Landau levels with both Rashba and Dresselhaus coupling

An electron in the continuum plane has H = ½π² + 0.6(σ_xπ_y − σ_yπ_x) + ½(σ_xπ_x − σ_yπ_y) − 0.2σ_z, with π = p + (−y, x) for a field B = 2, Pauli matrices σ and ħ = m = e = 1. With n the Landau index, the parity (−1)ⁿσ_z is conserved. Enclose E, the third Landau level of parity +1.

Bounds, including intermediate ones, are rounded outwards (lower ones down, upper ones up). Relative gaps and percentages come from the printed numbers.

The state (n, σ_z) has energy 2(n + ½) − 0.2σ_z. The Rashba term joins (n, ↑) to (n + 1, ↓), with the squared element 2·2·0.6²(n + 1) = 1.44(n + 1). The Dresselhaus term joins (n, ↓) to (n + 1, ↑), with (n + 1). The sector is a chain with energies aᵢ and bonds bᵢ from i to i + 1:
i | n, spin | aᵢ | bᵢ²
0 | 0, ↑ | 0.8 | 1.44
1 | 1, ↓ | 3.2 | 2
2 | 2, ↑ | 4.8 | 4.32
3 | 3, ↓ | 7.2 | 4
4 | 4, ↑ | 8.8 | 7.2
5 | 5, ↓ | 11.2 | 6
6 | 6, ↑ | 12.8 | 10.08
7 | 7, ↓ | 15.2 | 8
8 | 8, ↑ | 16.8 | 12.96
9 | 9, ↓ | 19.2 | 10
10 | 10, ↑ | 20.8 | 15.84
11 | 11, ↓ | 23.2 | 12

Cutting the chain gives upper bounds. For lower bounds, Cauchy–Schwarz trades each bond b of the tail for shifts −w and −b²/w of its two sites. If the tail then stays above ε, there are at most as many levels below ε as negative pivots dᵢ = aᵢ − ε − bᵢ²/dᵢ₊₁.

Keep 5 sites, with w alternating between 1.3 and 0.87 from b₄ on. Site 5 becomes 11.2 − 0.87 − 7.2/1.3 ≥ 4.79, and site 6 becomes 12.8 − 1.3 − 6/0.87 ≥ 4.60. Every two sites these rise by 1.8 and 1.7. At ε = 4.40:
  d₄ = 4.4 − 1.3 ≈ 3.10
  d₃ = 2.8 − 4/3.10 ≈ 1.50968
  d₂ = 0.4 − 4.32/1.50968 ≈ −2.4615
  d₁ = −1.2 + 2/2.4615 ≈ −0.3875
  d₀ = −3.6 + 1.44/0.3875 ≈ 0.12
With two negative pivots, E ≥ 4.40. The plain cut at ε = 4.52 has
  d₄ = 4.28
  d₃ = 2.68 − 4/4.28 ≈ 1.7454
  d₂ = 0.28 − 4.32/1.7454 ≈ −2.195
  d₁ = −1.32 + 2/2.195 ≈ −0.409
  d₀ = −3.72 + 1.44/0.409 ≈ −0.20
With three negative pivots, E ≤ 4.52.

Keep 10 sites, with w alternating between 0.65 and 0.88 from b₉ on. Site 10 becomes 20.8 − 0.88 − 10/0.65 ≥ 4.53538461, and site 11 becomes 23.2 − 0.65 − 15.84/0.88 ≥ 4.55000000. Every two sites these rise by 0.92 and 0.73. At ε = 4.41567982:
  d₉ = 14.78432018 − 0.65 ≈ 14.13432018
  d₈ = 12.38432018 − 12.96/14.13432018 ≈ 11.467403071
  d₇ = 10.78432018 − 8/11.467403071 ≈ 10.0866905641
  d₆ = 8.38432018 − 10.08/10.0866905641 ≈ 7.38498348617
  d₅ = 6.78432018 − 6/7.38498348617 ≈ 5.971860678738
  d₄ = 4.38432018 − 7.2/5.971860678738 ≈ 3.178665797333
  d₃ = 2.78432018 − 4/3.178665797333 ≈ 1.525930574098
  d₂ = 0.38432018 − 4.32/1.525930574098 ≈ −2.44673915738
  d₁ = −1.21567982 + 2/2.44673915738 ≈ −0.39826534655
  d₀ = −3.61567982 + 1.44/0.39826534655 ≈ 0.000000059
With two negative pivots, E ≥ 4.41567982. The plain cut at ε = 4.41568039 has
  d₉ = 14.78431961
  d₈ = 12.38431961 − 12.96/14.7843196 ≈ 11.50771518
  d₇ = 10.78431961 − 8/11.50771518 ≈ 10.089133826
  d₆ = 8.38431961 − 10.08/10.089133826 ≈ 7.385224923
  d₅ = 6.78431961 − 6/7.385224923 ≈ 5.9718866696
  d₄ = 4.38431961 − 7.2/5.9718866696 ≈ 3.17867047458
  d₃ = 2.78431961 − 4/3.17867047458 ≈ 1.52593185575
  d₂ = 0.38431961 − 4.32/1.52593185575 ≈ −2.4467373495
  d₁ = −1.21568039 + 2/2.4467373495 ≈ −0.3982653126
  d₀ = −3.61568039 + 1.44/0.3982653126 ≈ −0.00000020
With three negative pivots, E ≤ 4.41568039.

In exact arithmetic, with gaps relative to the cyclotron energy 2:
sites | first w | lower | upper | relative gap | seconds
3 | 2.5 | 3.7 | 5.8 | 1.1 | 0.03
4 | 1.4 | 4.37 | 4.75 | 0.19 | 0.04
5 | 1.3 | 4.40 | 4.52 | 0.060 | 0.04
6 | 0.84 | 4.415 | 4.431 | 0.0080 | 0.03
8 | 0.7 | 4.41567 | 4.41583 | 8.0e-5 | 0.04
10 | 0.65 | 4.41567982 | 4.41568039 | 2.9e-7 | 0.04
12 | 0.62 | 4.4156798275 | 4.4156798287 | 6.0e-10 | 0.04

The eigenstate's weights on sites 0 to 9 are about 0.0466, 0.4228, 0.1413, 0.2621, 0.1037, 0.0209, 0.0023, 2.3e-4, 1.4e-5 and 9.0e-7 (uncertified). They give ⟨σ_z⟩ ≈ −0.412. Second-order perturbation theory from site 2 gives 4.8 + 2/1.6 − 4.32/2.4 ≈ 4.250, which is below the best lower bound by 8.3% of 2.

The first three levels of each parity:
parity | level | lower | upper
+1 | 1 | 0.21742 | 0.21743
+1 | 2 | 2.46702 | 2.46703
+1 | 3 | 4.41567 | 4.41568
−1 | 1 | 0.55296 | 0.55297
−1 | 2 | 2.30449 | 2.30450
−1 | 3 | 4.36678 | 4.36679
The ground level has parity +1, and the first gap lies between 0.33553 and 0.33555, against 0.4 without spin–orbit coupling.